Raising a lower bound with dressed operators: 10 electrons in 8 orbitals of the molecule N#COO

The molecule CHNO₂ (SMILES N#COO, with its heavy atoms numbered from the left). It lies in the xy plane. Bond lengths in Å: N–C 1.14; O3–O4 1.43. We keep 10 electrons in 8 localized RHF/6-31G orbitals, and freeze the other 20. Filled in the mean field: 1 = σ(O3–O4), 2 = sp(O3), 3 = pz(O3), 4 = π(N–C), 5 = πz(N–C). Empty: 6 = σ*(O3–O4), 7 = π*(N–C), 8 = πz*(N–C).

Let a_p and b_p remove an up and a down electron from orbital p, and E_pq = a_p†a_q + b_p†b_q. Then H = Σ h_pq E_pq + ½ Σ (pq|rs) (E_pq E_rs − δ_qr E_ps) is defined by these rounded integrals, with h_pq = h_qp and (pq|rs) = (qp|rs) = (rs|pq). Any others are set to zero. That can drop small repulsion integrals, apart from their mean field, which we add to h. With that and the rounding, this H is only a model of the active space. Energies are in millihartree.
h11 = −4832, h22 = −5239, h33 = −4996, h44 = −3567, h55 = −3507, h66 = −3946, h77 = −3297, h88 = −3384, h12 = −258, h14 = 139, h16 = −859, h17 = 115, h24 = −55, h26 = −83, h27 = −152, h35 = −91, h38 = −334, h46 = 58, h47 = 270, h58 = 294, h67 = 114
(11|11) = 718, (11|22) = 561, (11|33) = 577, (11|44) = 248, (11|55) = 232, (11|66) = 687, (11|77) = 267, (11|88) = 284, (22|22) = 909, (22|33) = 722, (22|44) = 257, (22|55) = 244, (22|66) = 544, (22|77) = 286, (22|88) = 311, (33|33) = 768, (33|44) = 283, (33|55) = 274, (33|66) = 547, (33|77) = 309, (33|88) = 347, (44|44) = 521, (44|55) = 485, (44|66) = 239, (44|77) = 530, (44|88) = 482, (55|55) = 538, (55|66) = 223, (55|77) = 498, (55|88) = 523, (66|66) = 710, (66|77) = 256, (66|88) = 272, (77|77) = 562, (77|88) = 508, (88|88) = 545
(12|12) = 41, (13|13) = 34, (16|16) = 222, (23|23) = 98, (26|26) = 45, (27|27) = 16, (36|36) = 25, (38|38) = 45, (45|45) = 21, (47|47) = 159, (48|48) = 15, (57|57) = 16, (58|58) = 153, (78|78) = 21
(11|12) = 45, (11|16) = 35, (11|17) = −53, (11|26) = 50, (11|27) = 26, (11|38) = 82, (11|46) = −40, (11|47) = −58, (11|58) = −55, (11|67) = −22, (22|14) = −20, (22|16) = 192, (22|17) = −38, (22|27) = 82, (22|38) = 121, (22|46) = −25, (22|47) = −60, (22|58) = −61, (22|67) = −40, (33|12) = 20, (33|14) = −21, (33|16) = 185, (33|17) = −35, (33|27) = 49, (33|38) = 118, (33|46) = −23, (33|47) = −66, (33|58) = −71, (33|67) = −39, (44|16) = 34, (44|17) = 27, (44|27) = −25, (44|38) = −43, (44|46) = 32, (44|47) = 20, (44|58) = 19, (55|16) = 34, (55|17) = 24, (55|27) = −23, (55|38) = −53, (55|46) = 30, (55|47) = 39, (55|58) = 44, (66|12) = 29, (66|17) = −52, (66|26) = 43, (66|27) = 29, (66|38) = 78, (66|46) = −45, (66|47) = −53, (66|58) = −50, (66|67) = −16, (77|16) = 44, (77|17) = 27, (77|27) = −24, (77|38) = −41, (77|46) = 32, (77|47) = 28, (77|58) = 26, (88|16) = 54, (88|17) = 20, (88|27) = −17, (88|38) = −41, (88|46) = 25
(12|26) = 40, (13|23) = 26, (13|36) = 27, (14|16) = −23, (14|47) = 17, (16|27) = 18, (16|38) = 40, (16|58) = −15, (16|67) = −30, (17|38) = −15, (23|28) = 30, (23|36) = 17, (24|47) = −17, (27|38) = 18, (35|47) = −26, (35|58) = −32, (45|78) = 19, (47|58) = 125, (47|67) = 19, (48|57) = 15, (58|67) = 16

E₀ is the lowest energy of this finite-basis H for 10 electrons with total spin 0. ⟨H⟩ is linear in the moments γ_pq = ⟨E_pq⟩ and Γ(pq|rs) = ⟨E_pq E_rs⟩ − δ_qr γ_ps, the spin-free one- and two-electron reduced density matrices (RDMs). As H is real, we can take the state to be real, with γ_pq = γ_qp and Γ(pq|rs) = Γ(rs|pq) = Γ(qp|sr). Minimizing ⟨H⟩ over all values of the moments that meet a chosen set of necessary conditions is a semidefinite program, and gives a lower bound (the variational 2-RDM method, or bootstrap).

Our operators are the excitations E_pq, the triplet excitations M_pq = √6 b_p†a_q, the singlet pairs S_pq = b_q a_p + b_p a_q, the triplet pairs T_pq = √6 a_q a_p, the hole pairs S† and T†, and c_p = √2 a_p and c†. The square roots only clear fractions. Averaging a state over all directions of its spin leaves γ and Γ unchanged, so we always do so, for trial states too. Then γ and Γ determine the averages of our operators' products. Normal ordering gives
⟨S_pq†S_rs⟩ = Γ(pr|qs) + Γ(ps|qr)
⟨T_pq†T_rs⟩ = Γ(pr|qs) − Γ(ps|qr)
For holes, add 2δ_pq w_rs + 2δ_rs w_pq − δ_ps w_rq − δ_rq w_ps to each Γ(pq|rs), where w = δ − γ.

The N-representability conditions that we impose are:
- Sum rules, two for the number of electrons and one for the total spin: Σ γ_pp = 10, Σ_r Γ(pq|rr) = 9γ_pq and Σ_r Γ(pr|rq) = −3γ_pq.
- Box bounds: 0 ≤ γ_pp ≤ 2, 0 ≤ Γ(pp|qq) ≤ 4, and any other γ is within ±1 and Γ within ±2.
- ⟨A†A⟩ ≥ 0 for each single operator A above.
- The square O†O has ⟨O†O⟩ ≥ 0 for every real combination O of the operators in a chosen basis, so that their moment matrix ⟨A†B⟩ is positive semidefinite. It has a block for each type of operator, and the constant 1 counts as type E. Complete blocks give the P (S, T), Q (S†, T†) and G (E, M) conditions.

This H is small enough to diagonalize, so we do that first. To make a trial state, we take the main kets of the exact lowest state, and optimize and round their amplitudes. This trial state, which we don't normalize, gives an upper bound. In its kets, pq creates the singlet pair a_p†b_q† + a_q†b_p†, and pp creates a_p†b_p†.
ψ = 200|11 22 33 44 55⟩ − 29|22 33 44 55 66⟩ − 28|11 22 33 55 77⟩ − 26|11 22 33 44 88⟩ − 12|11 22 33 47 58⟩ + 8|11 22 33 77 88⟩ − 5|11 22 33 44 58⟩ + 5|11 22 33 45 78⟩ − 5|11 33 44 55 66⟩ − 4|11 22 33 44 77⟩ − 4|11 22 44 55 88⟩ − 4|12 33 44 55 66⟩ − 4|16 22 38 44 55⟩ + 4|22 33 44 66 88⟩ + 4|22 33 55 66 77⟩ + 3|11 22 33 46 55⟩ + 3|11 22 33 47 55⟩ − 3|11 22 33 55 88⟩ − 3|11 22 44 55 66⟩ − 2|11 22 33 55 67⟩ − 2|11 22 35 44 88⟩ − 2|11 27 38 44 55⟩ + 2|16 22 33 44 58⟩ + 2|22 33 47 58 66⟩ + |11 22 33 45 68⟩ − |11 22 33 47 88⟩ − |11 22 35 47 88⟩ + |11 22 35 77 88⟩ + |11 22 38 47 55⟩ − |11 24 33 55 77⟩ + |11 26 33 44 55⟩ − |11 33 44 55 77⟩ + |14 22 33 55 66⟩ + |14 22 33 55 77⟩ − |16 22 33 44 55⟩ + |16 22 38 55 77⟩ − |16 22 44 55 88⟩ − |16 27 33 44 55⟩ + |17 22 33 55 66⟩ + |17 22 38 44 55⟩ − |22 33 44 55 67⟩ + |22 33 44 58 66⟩ − |22 33 45 66 78⟩ − |22 33 66 77 88⟩
Its energy is U ≈ −25801.354, and its correlation energy, counted from its first ket, is 117. The orbitals hold 1.96, 2.00, 2.00, 1.94, 1.94, 0.05, 0.06 and 0.06 electrons, each rounded separately. By the gap we mean U minus the lower bound, and by a gain or loss a rise or fall of the lower bound. We also solve with complete blocks beforehand, and use that bound and E₀ to judge our progress and decide when to stop.

We start with these operators in the basis:
Complete blocks: E, M, S, T
The bound is then −25825.17.

The solver's cost grows with the size of the moment matrix, so here we add dressed operators: fixed combinations of up to 5 terms, each of which takes only one row. To find candidates, we take the matrix that each block would have if it were complete, as 1 − θ times its value at the minimizer plus θ times its value in ψ. We search it for small submatrices with a negative eigenvalue, and round the lowest eigenvectors of the most promising. There are three ways to use each: imposing only its own square, adding it to the basis as one operator, so that it can mix with the others in its block, and adding each of its terms separately. Each way includes the one before. At each step we try each candidate as one operator, and keep the one that gains most. Afterwards we compare the three ways for the winner and a random sample of the others. Choices are made before rounding, and ties or very near ties are broken arbitrarily. Gains, losses and computed bounds follow from the rounded gaps, so a very small gain or loss shows as zero. Moments, matrix entries, weights and other diagnostics are each rounded from unrounded values, so they can disagree in the last digits, or show as zero when small. Numbers are computed in floating point unless they are called proved. Proved bounds are rounded outwards, and the windows between them come from the printed numbers, as do percentages. By the minimizer we mean the optimal moments, taken near their analytic centre if they aren't unique.

The dual solution is a certificate: it writes ⟨H⟩ as the bound plus nonnegative terms, such as weighted squares. A term's slack is its value in ψ, so the slacks add up to the gap and show where the bound, or ψ, falls short. In a tight certificate, an operator's square can therefore have a large weight only if the operator nearly annihilates ψ. A certificate's split into squares isn't unique, so squares that we quote in different places can come from different splits. If a square averages to −v at the minimizer, forcing it up to zero should raise the bound by about kv²/2, where k is its stiffness. A new operator often gains more than that, since it allows other squares too. One extra solve gives the stiffness of every square: 1/k = gᵀ(∇²Φ)⁻¹g, where g is the gradient of that average with respect to the independent moments, and Φ = −μ Σ log det is the interior-point solver's barrier, summed over the blocks and scalar inequalities, at the central path's point with μ = gap/200.

Step 1. The gap is 23.82. We try 10 candidates, and show 5.
The off-diagonal moments that lower the minimizer's energy most, relative to ψ, are Γ(22|38) = −0.06 (0.00 in ψ; coefficient 242 in ⟨H⟩, counting every term with this moment), Γ(11|38) = −0.07 (0.00 in ψ; coefficient 164 in ⟨H⟩), Γ(33|38) = −0.04 (0.00 in ψ; coefficient 236 in ⟨H⟩) and Γ(47|47) = −0.31 (−0.27 in ψ; coefficient 159 in ⟨H⟩).
The minimizer has γ88 = 0.082 (0.062 in ψ) and γ35 = 0.019 (0.005 in ψ; coefficient −182 in ⟨H⟩). For A = T38† and B = T58†,
⟨A†A⟩ = 6 − 3γ33 − 3γ88 + Γ(33|88) − Γ(38|83) = 0
⟨A†B⟩ = −3γ35 + Γ(35|88) − Γ(38|85) = −0.024, ⟨B†B⟩ = 6 − 3γ55 − 3γ88 + Γ(55|88) − Γ(58|85) = 0.013
So O = A + 0.8B has ⟨O†O⟩ = −0.030, against 0.0050 in ψ.
θ | O | ⟨O†O⟩ | in ψ | k | kv²/2 | gain from its square | as one operator | as separate terms
0.7 | S11† + 0.8 S22† + 0.8 S33† + 0.2 S66† | −0.27 | 0.004 | 61 | 2.2 | 3.60 | 3.60 | 4.65
0.7 | S11† + 0.9 S33† + 0.2 S66† | −0.16 | 0.009 | 85 | 1.1 | 1.40 | 1.40 | 1.79
0 | T47† + 0.9 T38† + 0.9 T58† − 0.7 T26† − 0.5 T17† | −0.086 | 0.029 | 57 | 0.21 | 0.31 | 0.31 | 0.68
0 | T38† + 0.8 T58† | −0.030 | 0.0050 | 360 | 0.16 | 0.33 | 0.33 | 0.41
0.7 | T16† + 0.9 T26† | −0.029 | 0.0008 | 770 | 0.32 | 0.62 | 0.62 | 0.62
We keep S11† + 0.8 S22† + 0.8 S33† + 0.2 S66†. To see why S11† and S66† go together, note that S11†|22 33 44 55 66⟩ = S66†|11 22 33 44 55⟩. These kets have amplitudes −29 and 200 in ψ, so they cancel in S11† + 0.14 S66†. Its square averages to 0.00060 in ψ, against 0.083 for S11† alone.

Step 2. The gap is 20.22. We try 11 candidates, and show 5.
Terms with most slack, taking at most one from each block: the square of E55 + 0.94 E44 + 0.91 E77 − 4.48 + … with weight 302 has 5.
The minimizer has Γ(33|33) = 1.941 (1.99 in ψ), Γ(13|13) = 0.027 (0.004 in ψ; coefficient 34 in ⟨H⟩), γ11 = 1.947, γ33 = 1.970, γ66 = 0.08, Γ(11|11) = 1.939, Γ(16|16) = −0.30, Γ(36|36) = −0.06 and Γ(66|66) = 0.06. For O = S11† − S33† + 0.1 S66†,
⟨O†O⟩ = [4 − 4γ11 + 2Γ(11|11)] + [4 − 4γ33 + 2Γ(33|33)] + 0.01[4 − 4γ66 + 2Γ(66|66)] − 4Γ(13|13) + 0.4Γ(16|16) − 0.4Γ(36|36) = 0.090 + 0.002 + 0.038 − 0.108 − 0.120 + 0.024 = −0.074, against 0.0061 in ψ.
θ | O | ⟨O†O⟩ | in ψ | k | kv²/2 | gain from its square | as one operator | as separate terms
0 | S33† + 0.9 S55† + 0.2 S88† | −0.10 | 0.018 | 43 | 0.22 | 0.38 | 0.39 | 1.31
0.7 | S33† + 0.9 S55† + 0.16 S88† | −0.094 | 0.0053 | 45 | 0.20 | 0.32 | 0.34 | 1.31
0 | S11† − S33† + 0.1 S66† | −0.074 | 0.0061 | 210 | 0.57 | 0.72 | 0.81 | 1.05
0 | T13† − T23† − 0.5 T45† − 0.1 T78† | −0.064 | 0.021 | 71 | 0.15 | 0.22 | 0.22 | 0.39
0.7 | T16† + 0.6 T26† − 0.5 T58† + 0.1 T17† | −0.036 | 0.0019 | 190 | 0.12 | 0.08 | 0.08 | 0.84
We keep S11† − S33† + 0.1 S66†. Since S33† puts an electron into the nearly full pz(O3), it nearly annihilates ψ, and its square averages to only 0.0025 there.

Step 3. The gap is 19.41. We try 10 candidates, and show 5.
The minimizer has Γ(33|33) = 1.950 (1.99 in ψ), Γ(38|38) = −0.142 (−0.04 in ψ; coefficient 45 in ⟨H⟩), Γ(55|55) = 1.892 (1.917 in ψ), γ33 = 1.972, γ55 = 1.926, γ88 = 0.08, Γ(35|35) = 0.002, Γ(58|58) = −0.289 and Γ(88|88) = 0.06. For O = S33† + S55† + 0.2 S88†,
⟨O†O⟩ = [4 − 4γ33 + 2Γ(33|33)] + [4 − 4γ55 + 2Γ(55|55)] + 0.04[4 − 4γ88 + 2Γ(88|88)] + 4Γ(35|35) + 0.8Γ(38|38) + 0.8Γ(58|58) = 0.012 + 0.080 + 0.152 + 0.008 − 0.114 − 0.231 = −0.093, against 0.013 in ψ.
θ | O | ⟨O†O⟩ | in ψ | k | kv²/2 | gain from its square | as one operator | as separate terms
0 | S33† + S55† + 0.2 S88† | −0.093 | 0.013 | 38 | 0.16 | 0.28 | 0.30 | 0.96
0 | T16† − 0.8 T58† | −0.034 | 0.0043 | 74 | 0.04 | 0.02 | 0.02 | 0.02
0 | T58† − 0.9 T16† + 0.7 T38† | −0.061 | 0.0070 | 61 | 0.11 | 0.05 | 0.05 | 0.35
0.7 | T16† − 0.9 T58† − 0.8 T38† + 0.5 T12† | −0.076 | 0.0062 | 48 | 0.14 | 0.07 | 0.07 | 0.61
0 | T16† + 0.7 T26† | −0.016 | 0.0005 | 1800 | 0.23 | 0.47 | 0.47 | 0.53
We keep T16† + 0.7 T26†. Since T26† puts an electron into the nearly full sp(O3), it nearly annihilates ψ, and its square averages to only 0.0015 there.

Step 4. The gap is 18.94. We try 9 candidates, and show 6.
The minimizer has γ88 = 0.082 (0.062 in ψ) and γ35 = 0.017 (0.005 in ψ; coefficient −182 in ⟨H⟩). For A = T58†, B = T16†, C = T38† and D = T12†,
⟨A†A⟩ = 6 − 3γ55 − 3γ88 + Γ(55|88) − Γ(58|85) = 0.008
⟨A†B⟩ = Γ(15|68) − Γ(18|65) = 0.022, ⟨B†B⟩ = 6 − 3γ11 − 3γ66 + Γ(11|66) − Γ(16|61) = 0
⟨A†C⟩ = −3γ35 + Γ(35|88) − Γ(38|85) = −0.020, ⟨B†C⟩ = Γ(13|68) − Γ(18|63) = −0.004, ⟨C†C⟩ = 6 − 3γ33 − 3γ88 + Γ(33|88) − Γ(38|83) = 0
⟨A†D⟩ = Γ(15|28) − Γ(18|25) = 0.002, ⟨B†D⟩ = −3γ26 + Γ(11|26) − Γ(12|61) = −0.008, ⟨C†D⟩ = Γ(13|28) − Γ(18|23) = 0.008, ⟨D†D⟩ = 6 − 3γ11 − 3γ22 + Γ(11|22) − Γ(12|21) = 0.01
So O = A − 0.8B + 0.8C − 0.4D has ⟨O†O⟩ = −0.064, against 0.0071 in ψ.
θ | O | ⟨O†O⟩ | in ψ | k | kv²/2 | gain from its square | as one operator | as separate terms
0 | S33† + S55† + 0.2 S88† | −0.10 | 0.013 | 37 | 0.19 | 0.32 | 0.35 | 0.99
0 | S16† + S33† + 0.7 S12† | −0.048 | 0.0060 | 190 | 0.22 | 0.28 | 0.36 | 0.76
0 | T38† + 0.8 T58† | −0.027 | 0.0050 | 450 | 0.16 | 0.28 | 0.29 | 0.37
0 | T16† − 0.8 T58† | −0.030 | 0.0043 | 74 | 0.03 | 0.02 | 0.02 | 0.09
0.7 | T16† − 0.6 T58† | −0.023 | 0.0027 | 130 | 0.03 | 0.02 | 0.02 | 0.09
0 | T58† − 0.8 T16† + 0.8 T38† − 0.4 T12† | −0.064 | 0.0071 | 58 | 0.12 | 0.07 | 0.13 | 0.73
We keep S16† + S33† + 0.7 S12†.

Step 5. The gap is 18.58. We try 8 candidates, and show 6.
The minimizer has γ88 = 0.081 (0.062 in ψ) and γ35 = 0.017 (0.005 in ψ; coefficient −182 in ⟨H⟩). For A = T38† and B = T58†,
⟨A†A⟩ = 6 − 3γ33 − 3γ88 + Γ(33|88) − Γ(38|83) = 0
⟨A†B⟩ = −3γ35 + Γ(35|88) − Γ(38|85) = −0.019, ⟨B†B⟩ = 6 − 3γ55 − 3γ88 + Γ(55|88) − Γ(58|85) = 0.006
So O = A + 0.8B has ⟨O†O⟩ = −0.027, against 0.0050 in ψ.
θ | O | ⟨O†O⟩ | in ψ | k | kv²/2 | gain from its square | as one operator | as separate terms
0 | S55† + 0.8 S44† + 0.7 S33† + 0.2 S77† + 0.2 S88† | −0.17 | 0.028 | 20 | 0.29 | 0.37 | 0.37 | 1.71
0.7 | S55† + 0.7 S33† + 0.7 S44† + 0.2 S88† + 0.1 S77† | −0.14 | 0.012 | 27 | 0.26 | 0.35 | 0.35 | 1.71
0 | S55† + 0.9 S33† + 0.2 S88† | −0.090 | 0.014 | 47 | 0.19 | 0.32 | 0.35 | 1.19
0 | S22† + 0.6 S16† + 0.5 S38† | −0.027 | 0.0039 | 620 | 0.23 | 0.38 | 0.65 | 1.01
0 | T38† + 0.8 T58† | −0.027 | 0.0050 | 470 | 0.17 | 0.28 | 0.28 | 0.37
0.7 | T16† − 0.6 T58† | −0.020 | 0.0027 | 140 | 0.03 | 0.02 | 0.02 | 0.07
We keep S22† + 0.6 S16† + 0.5 S38†.

Step 6. The gap is 17.93. We try 8 candidates, and show 5.
Slack in each block or other part of the certificate, leaving out any that rounds to zero: single operators 0.2, E 12.1, M 3.7, S 1.7, S† 0.2.
The minimizer has Γ(33|33) = 1.95 (1.99 in ψ) and Γ(38|38) = −0.14 (−0.04 in ψ; coefficient 45 in ⟨H⟩). For A = S33† and B = S88†,
⟨A†A⟩ = 4 − 4γ33 + 2Γ(33|33) = 0.005
⟨A†B⟩ = 2Γ(38|38) = −0.275, ⟨B†B⟩ = 4 − 4γ88 + 2Γ(88|88) = 3.80
So O = A + 0.1B has ⟨O†O⟩ = −0.012, against 0.026 in ψ.
θ | O | ⟨O†O⟩ | in ψ | k | kv²/2 | gain from its square | as one operator | as separate terms
0.7 | S55† + 0.8 S33† + 0.7 S44† + 0.2 S88† + 0.1 S77† | −0.15 | 0.011 | 24 | 0.27 | 0.35 | 0.36 | 1.68
0 | S55† + 0.8 S33† + 0.7 S44† + 0.2 S77† + 0.2 S88† | −0.16 | 0.035 | 21 | 0.27 | 0.36 | 0.42 | 1.68
0 | S33† + 0.1 S88† | −0.012 | 0.026 | 1100 | 0.08 | 0.11 | 0.47 | 0.79
0.7 | T58† + 0.9 T38† − 0.7 T12† + 0.7 T47† | −0.053 | 0.0033 | 73 | 0.10 | 0.12 | 0.12 | 0.70
0.7 | T38† − 0.6 T12† + 0.6 T58† | −0.028 | 0.0034 | 270 | 0.11 | 0.12 | 0.13 | 0.51
We keep S33† + 0.1 S88†.

Step 7. The gap is 17.46. We try 10 candidates, and show 4.
Off the diagonal, the energy is lowered most by Γ(22|38) = −0.05 (0.00 in ψ; coefficient 242 in ⟨H⟩), Γ(11|38) = −0.05 (0.00 in ψ; coefficient 164 in ⟨H⟩), Γ(33|38) = −0.032 (−0.001 in ψ; coefficient 236 in ⟨H⟩) and Γ(47|47) = −0.31 (−0.27 in ψ; coefficient 159 in ⟨H⟩).
The minimizer has γ66 = 0.073 (0.047 in ψ) and Γ(17|64) = 0.018 (0.000 in ψ; coefficient 0 in ⟨H⟩). For A = S16† and B = S47†,
⟨A†A⟩ = 2 − γ11 − γ66 + Γ(11|66) + Γ(16|61) = 0.005
⟨A†B⟩ = Γ(14|67) + Γ(17|64) = 0.028, ⟨B†B⟩ = 2 − γ44 − γ77 + Γ(44|77) + Γ(47|74) = 0.041
So O = A − 0.5B has ⟨O†O⟩ = −0.013, against 0.015 in ψ.
θ | O | ⟨O†O⟩ | in ψ | k | kv²/2 | gain from its square | as one operator | as separate terms
0.7 | S55† + 0.8 S33† + 0.16 S88† | −0.058 | 0.0044 | 63 | 0.11 | 0.18 | 0.21 | 0.54
0 | S55† + 0.9 S44† + 0.2 S77† + 0.2 S88† | −0.093 | 0.025 | 43 | 0.19 | 0.34 | 0.48 | 1.21
0 | S16† − 0.5 S47† | −0.013 | 0.015 | 1200 | 0.10 | 0.13 | 0.45 | 0.49
0 | T23† + 0.7 T45† − 0.6 T13† + 0.5 T36† + 0.1 T78† | −0.052 | 0.017 | 91 | 0.12 | 0.20 | 0.20 | 0.42
We keep S55† + 0.9 S44† + 0.2 S77† + 0.2 S88†. Note that S55†|11 22 33 44 88⟩ = S88†|11 22 33 44 55⟩. These kets have amplitudes −26 and 200 in ψ, so they cancel in S55† + 0.13 S88†. Its square averages to 0.0035 in ψ, against 0.071 for S55† alone.

Step 8. The gap is 16.98. We try 10 candidates, and show 6.
The minimizer has Γ(33|33) = 1.96 (1.99 in ψ) and Γ(34|34) = 0.012 (0.001 in ψ; coefficient 0 in ⟨H⟩). For A = S44†, B = S33† and C = S77†,
⟨A†A⟩ = 4 − 4γ44 + 2Γ(44|44) = 0.099
⟨A†B⟩ = 2Γ(34|34) = 0.025, ⟨B†B⟩ = 4 − 4γ33 + 2Γ(33|33) = 0.020
⟨A†C⟩ = 2Γ(47|47) = −0.61, ⟨B†C⟩ = 2Γ(37|37) = 0.05, ⟨C†C⟩ = 4 − 4γ77 + 2Γ(77|77) = 3.79
So O = A − 0.7B + 0.2C has ⟨O†O⟩ = −0.033, against 0.016 in ψ.
θ | O | ⟨O†O⟩ | in ψ | k | kv²/2 | gain from its square | as one operator | as separate terms
0 | S44† + 0.7 S22† − 0.7 S33† + 0.2 S77† | −0.069 | 0.015 | 76 | 0.18 | 0.31 | 0.41 | 1.02
0 | S44† − 0.7 S33† + 0.2 S77† | −0.033 | 0.016 | 130 | 0.07 | 0.10 | 0.33 | 0.73
0.7 | S44† − 0.8 S33† + 0.7 S22† + 0.4 S16† + 0.16 S77† | −0.081 | 0.0048 | 65 | 0.21 | 0.32 | 0.37 | 1.19
0 | T58† + 0.8 T47† + 0.7 T38† − 0.5 T12† | −0.048 | 0.0031 | 130 | 0.15 | 0.20 | 0.20 | 0.91
0.7 | T58† + 0.8 T38† + 0.8 T47† − 0.6 T12† | −0.053 | 0.0032 | 94 | 0.13 | 0.18 | 0.18 | 0.91
0 | T58† + 0.8 T47† + 0.6 T38† | −0.034 | 0.0032 | 400 | 0.23 | 0.45 | 0.45 | 0.66
We keep T58† + 0.8 T47† + 0.6 T38†.

Step 9. The gap is 16.53. We try 12 candidates, and show 4.
The minimizer has γ66 = 0.077 (0.047 in ψ). For A = T16† and B = T12†,
⟨A†A⟩ = 6 − 3γ11 − 3γ66 + Γ(11|66) − Γ(16|61) = 0
⟨A†B⟩ = −3γ26 + Γ(11|26) − Γ(12|61) = −0.0085, ⟨B†B⟩ = 6 − 3γ11 − 3γ22 + Γ(11|22) − Γ(12|21) = 0.005
So O = A + 0.7B has ⟨O†O⟩ = −0.0095, against 0.00062 in ψ.
θ | O | ⟨O†O⟩ | in ψ | k | kv²/2 | gain from its square | as one operator | as separate terms
0 | S16† − 0.5 S47† | −0.014 | 0.015 | 1200 | 0.12 | 0.14 | 0.52 | 0.55
0 | S44† + 0.6 S22† − 0.6 S33† + 0.5 S35† + 0.2 S77† | −0.070 | 0.015 | 66 | 0.16 | 0.28 | 0.41 | 1.13
0.7 | S44† + 0.8 S22† − 0.7 S33† + 0.16 S77† | −0.059 | 0.0043 | 68 | 0.12 | 0.22 | 0.30 | 1.00
0 | T16† + 0.7 T12† | −0.0095 | 0.00062 | 2200 | 0.10 | 0.25 | 0.35 | 0.39
We keep S16† − 0.5 S47†.

Step 10. The gap is 16.01. We try 12 candidates, and show 6.
The minimizer has Γ(14|64) = −0.011 (0.000 in ψ; coefficient 0 in ⟨H⟩) and Γ(44|44) = 1.898 (1.913 in ψ). For A = S44†, B = S16† and C = S77†,
⟨A†A⟩ = 4 − 4γ44 + 2Γ(44|44) = 0.092
⟨A†B⟩ = 2Γ(14|64) = −0.022, ⟨B†B⟩ = 2 − γ11 − γ66 + Γ(11|66) + Γ(16|61) = 0.005
⟨A†C⟩ = 2Γ(47|47) = −0.59, ⟨B†C⟩ = 2Γ(17|67) = 0.00, ⟨C†C⟩ = 4 − 4γ77 + 2Γ(77|77) = 3.79
So O = A + 0.9B + 0.15C has ⟨O†O⟩ = −0.035, against 0.0079 in ψ.
θ | O | ⟨O†O⟩ | in ψ | k | kv²/2 | gain from its square | as one operator | as separate terms
0 | S44† + 0.6 S16† + 0.6 S35† − 0.5 S33† + 0.2 S77† | −0.066 | 0.018 | 62 | 0.14 | 0.16 | 0.29 | 0.84
0 | S44† + 0.9 S16† + 0.15 S77† | −0.035 | 0.0079 | 76 | 0.05 | 0.04 | 0.18 | 0.34
0.7 | S44† + 0.8 S35† − 0.6 S33† + 0.15 S77† | −0.053 | 0.0041 | 71 | 0.10 | 0.16 | 0.30 | 0.75
0 | T23† + 0.7 T45† − 0.6 T13† + 0.5 T36† + 0.1 T78† | −0.043 | 0.017 | 88 | 0.08 | 0.14 | 0.14 | 0.32
0 | T16† + 0.8 T47† | −0.018 | 0.0045 | 150 | 0.02 | 0.02 | 0.03 | 0.08
0.7 | T16† + 0.5 T12† + 0.4 T47† | −0.016 | 0.0016 | 450 | 0.06 | 0.06 | 0.06 | 0.36
We keep S44† + 0.8 S35† − 0.6 S33† + 0.15 S77†. Note that S44†|11 22 33 55 77⟩ = S77†|11 22 33 44 55⟩. These kets have amplitudes −28 and 200 in ψ, so they cancel in S44† + 0.14 S77†. Its square averages to 0.0040 in ψ, against 0.081 for S44† alone.

Step 11. The gap is 15.71. We try 11 candidates, and show 5.
The minimizer has γ66 = 0.075 (0.047 in ψ). For A = T16† and B = T12†,
⟨A†A⟩ = 6 − 3γ11 − 3γ66 + Γ(11|66) − Γ(16|61) = 0
⟨A†B⟩ = −3γ26 + Γ(11|26) − Γ(12|61) = −0.0077, ⟨B†B⟩ = 6 − 3γ11 − 3γ22 + Γ(11|22) − Γ(12|21) = 0.004
So O = A + 0.8B has ⟨O†O⟩ = −0.010, against 0.0006 in ψ.
θ | O | ⟨O†O⟩ | in ψ | k | kv²/2 | gain from its square | as one operator | as separate terms
0 | S55† − 0.7 S12† − 0.6 S22† − 0.3 S38† + 0.16 S88† | −0.032 | 0.0063 | 110 | 0.06 | 0.09 | 0.17 | 0.78
0 | S55† − 0.9 S12† + 0.15 S88† | −0.018 | 0.0058 | 110 | 0.02 | 0.03 | 0.20 | 0.50
0.7 | S12† − S55† + 0.8 S22† − 0.14 S88† | −0.036 | 0.0032 | 63 | 0.04 | 0.07 | 0.20 | 0.78
0 | T23† + 0.4 T36† + 0.03 T78† | −0.010 | 0.0035 | 1800 | 0.09 | 0.19 | 0.19 | 0.24
0 | T16† + 0.8 T12† | −0.010 | 0.0006 | 1700 | 0.09 | 0.19 | 0.27 | 0.32
We keep T16† + 0.8 T12†.

Step 12. The gap is 15.44. We try 11 candidates, and show 6.
The minimizer has γ66 = 0.074 (0.047 in ψ) and γ77 = 0.079 (0.064 in ψ). For A = T16† and B = T47†,
⟨A†A⟩ = 6 − 3γ11 − 3γ66 + Γ(11|66) − Γ(16|61) = 0
⟨A†B⟩ = Γ(14|67) − Γ(17|64) = −0.015, ⟨B†B⟩ = 6 − 3γ44 − 3γ77 + Γ(44|77) − Γ(47|74) = 0.006
So O = A + 0.8B has ⟨O†O⟩ = −0.020, against 0.0045 in ψ.
θ | O | ⟨O†O⟩ | in ψ | k | kv²/2 | gain from its square | as one operator | as separate terms
0.7 | S12† − S55† + 0.8 S22† − 0.14 S88† | −0.034 | 0.0032 | 66 | 0.04 | 0.07 | 0.20 | 0.76
0 | S55† − 0.8 S12† + 0.15 S88† | −0.016 | 0.0056 | 140 | 0.02 | 0.03 | 0.20 | 0.52
0.7 | S12† − S55† + 0.8 S22† + 0.3 S38† − 0.14 S88† | −0.039 | 0.0036 | 66 | 0.05 | 0.09 | 0.20 | 0.76
0 | T16† + 0.8 T47† | −0.020 | 0.0045 | 160 | 0.03 | 0.03 | 0.05 | 0.09
0.7 | T16† + 0.5 T47† | −0.014 | 0.0019 | 410 | 0.04 | 0.03 | 0.05 | 0.09
0 | T23† − 0.5 T13† + 0.05 T78† | −0.010 | 0.0087 | 1100 | 0.06 | 0.11 | 0.11 | 0.15
We keep S12† − S55† + 0.8 S22† − 0.14 S88†.

Step 13. The gap is 15.24. We try 11 candidates, and show 5.
The minimizer has Γ(22|33) = 3.94 (3.99 in ψ) and Γ(11|33) = 3.86 (3.91 in ψ). For A = S23† and B = S13†,
⟨A†A⟩ = 2 − γ22 − γ33 + Γ(22|33) + Γ(23|32) = 0
⟨A†B⟩ = −γ12 + Γ(12|33) + Γ(13|32) = −0.0048, ⟨B†B⟩ = 2 − γ11 − γ33 + Γ(11|33) + Γ(13|31) = 0.002
So O = A + 0.8B has ⟨O†O⟩ = −0.0064, against 0.00059 in ψ.
θ | O | ⟨O†O⟩ | in ψ | k | kv²/2 | gain from its square | as one operator | as separate terms
0 | S23† + 0.8 S13† | −0.0064 | 0.00059 | 2300 | 0.05 | 0.11 | 0.11 | 0.19
0 | S23† + S45† + 0.2 S78† | −0.025 | 0.013 | 150 | 0.05 | 0.07 | 0.07 | 0.15
0.7 | S45† + 0.8 S23† − 0.6 S13† − 0.5 S36† + 0.14 S78† | −0.039 | 0.0027 | 94 | 0.07 | 0.12 | 0.12 | 0.44
0.7 | S23† + 0.8 S45† + 0.1 S78† | −0.019 | 0.0011 | 310 | 0.06 | 0.10 | 0.10 | 0.15
0.7 | T16† + 0.5 T47† − 0.3 T35† − 0.2 T14† | −0.022 | 0.0020 | 180 | 0.04 | 0.04 | 0.07 | 0.18
We keep S45† + 0.8 S23† − 0.6 S13† − 0.5 S36† + 0.14 S78†. Note that S45†|11 22 33 47 58⟩ = S78†|11 22 33 44 55⟩ and S45†|11 22 33 45 78⟩ = −2 S78†|11 22 33 44 55⟩. In ψ, |11 22 33 47 58⟩, |11 22 33 45 78⟩ and |11 22 33 44 55⟩ have amplitudes −12, 5 and 200, so they cancel in S45† + 0.11 S78†. Its square averages to 0.0019 in ψ, against 0.026 for S45† alone.

Step 14. The gap is 15.12. We try 11 candidates, and show 5.
Terms with most slack: the square of E55 + 0.95 E44 + 0.92 E77 − 4.41 + … with weight 256 has 3.6.
The minimizer has γ66 = 0.073 (0.047 in ψ) and γ77 = 0.080 (0.064 in ψ). For A = T16† and B = T47†,
⟨A†A⟩ = 6 − 3γ11 − 3γ66 + Γ(11|66) − Γ(16|61) = 0
⟨A†B⟩ = Γ(14|67) − Γ(17|64) = −0.013, ⟨B†B⟩ = 6 − 3γ44 − 3γ77 + Γ(44|77) − Γ(47|74) = 0.006
So O = A + 0.8B has ⟨O†O⟩ = −0.017, against 0.0045 in ψ.
θ | O | ⟨O†O⟩ | in ψ | k | kv²/2 | gain from its square | as one operator | as separate terms
0 | S23† + 0.8 S13† | −0.0062 | 0.00059 | 2400 | 0.05 | 0.11 | 0.14 | 0.22
0 | S13† − 0.4 S34† + 0.4 S36† + 0.3 S45† + 0.3 S57† | −0.021 | 0.0054 | 400 | 0.09 | 0.13 | 0.14 | 0.25
0 | T16† + 0.8 T47† | −0.017 | 0.0045 | 160 | 0.02 | 0.02 | 0.04 | 0.09
0 | T23† + 0.9 T45† − 0.8 T13† + 0.5 T36† + 0.1 T78† | −0.062 | 0.014 | 55 | 0.11 | 0.23 | 0.23 | 0.33
0.7 | T23† + 0.6 T45† − 0.5 T13† + 0.3 T36† + 0.06 T78† | −0.034 | 0.0045 | 180 | 0.10 | 0.24 | 0.24 | 0.33
We keep T23† + 0.6 T45† − 0.5 T13† + 0.3 T36† + 0.06 T78†. Note that T45†|11 22 33 47 58⟩ = T78†|11 22 33 44 55⟩. These kets have amplitudes −12 and 200 in ψ, so they cancel in T45† + 0.06 T78†. Its square averages to 0.0080 in ψ, against 0.030 for T45† alone.

With 14 dressed operators, the bound is −25816.23 and the gap is 14.88. We stop here to keep the program small. The operators' squares alone would leave a gap of 16.80, and their separate terms (29 operators) would leave 13.56.
For comparison, a greedy search with up to 14 plain operators, which also adds many operators at once and prunes them, picks these, with the gap after each: S11†, S22†, S33† and S66† → 19.17; S88† → 18.57; S16† → 18.00; S38† → 17.49; S47† → 17.12; S12†, S26†, S44†, S55† and S77† → 15.37; S17† → 15.14.

Completing every block, which gives all of P, Q and G, would leave a gap of 11.19. Adding the T1 and T2 conditions as well, ⟨O†O + OO†⟩ ≥ 0 for every cubic O, would leave 2.809.

The sum-of-squares certificate for the conditions that we chose, rounded to rational numbers and verified in exact arithmetic, proves E₀ ≥ −25816.24. These are some of its main squares:
weight | operator | slack
412 | E16 − 0.27 E55 − 0.26 E44 + 1.49 + … | 1.2
336 | E55 + 0.93 E88 + 0.84 E44 − 3.99 + … | 2.3
234 | E58 + 0.53 E47 + 0.23 E38 + 0.27 + … | 1.4
163 | E47 + 0.15 E85 + 0.15 E74 − 0.14 E24 + … | 0.9
48 | M16 + 0.5 M26 − 0.37 M33 − 0.14 M61 + … | 0.2
23 | M47 + 0.8 M58 − 0.18 M74 + 0.15 M88 + … | 0.2

With the trial state, we have proved −25816.24 ≤ E₀ ≤ −25801.35, a window of 14.89, or 13% of ψ's correlation energy. Our earlier diagonalization gave E₀ ≈ −25803.17, so the lower bound is off by 13.07 and the upper by 1.82.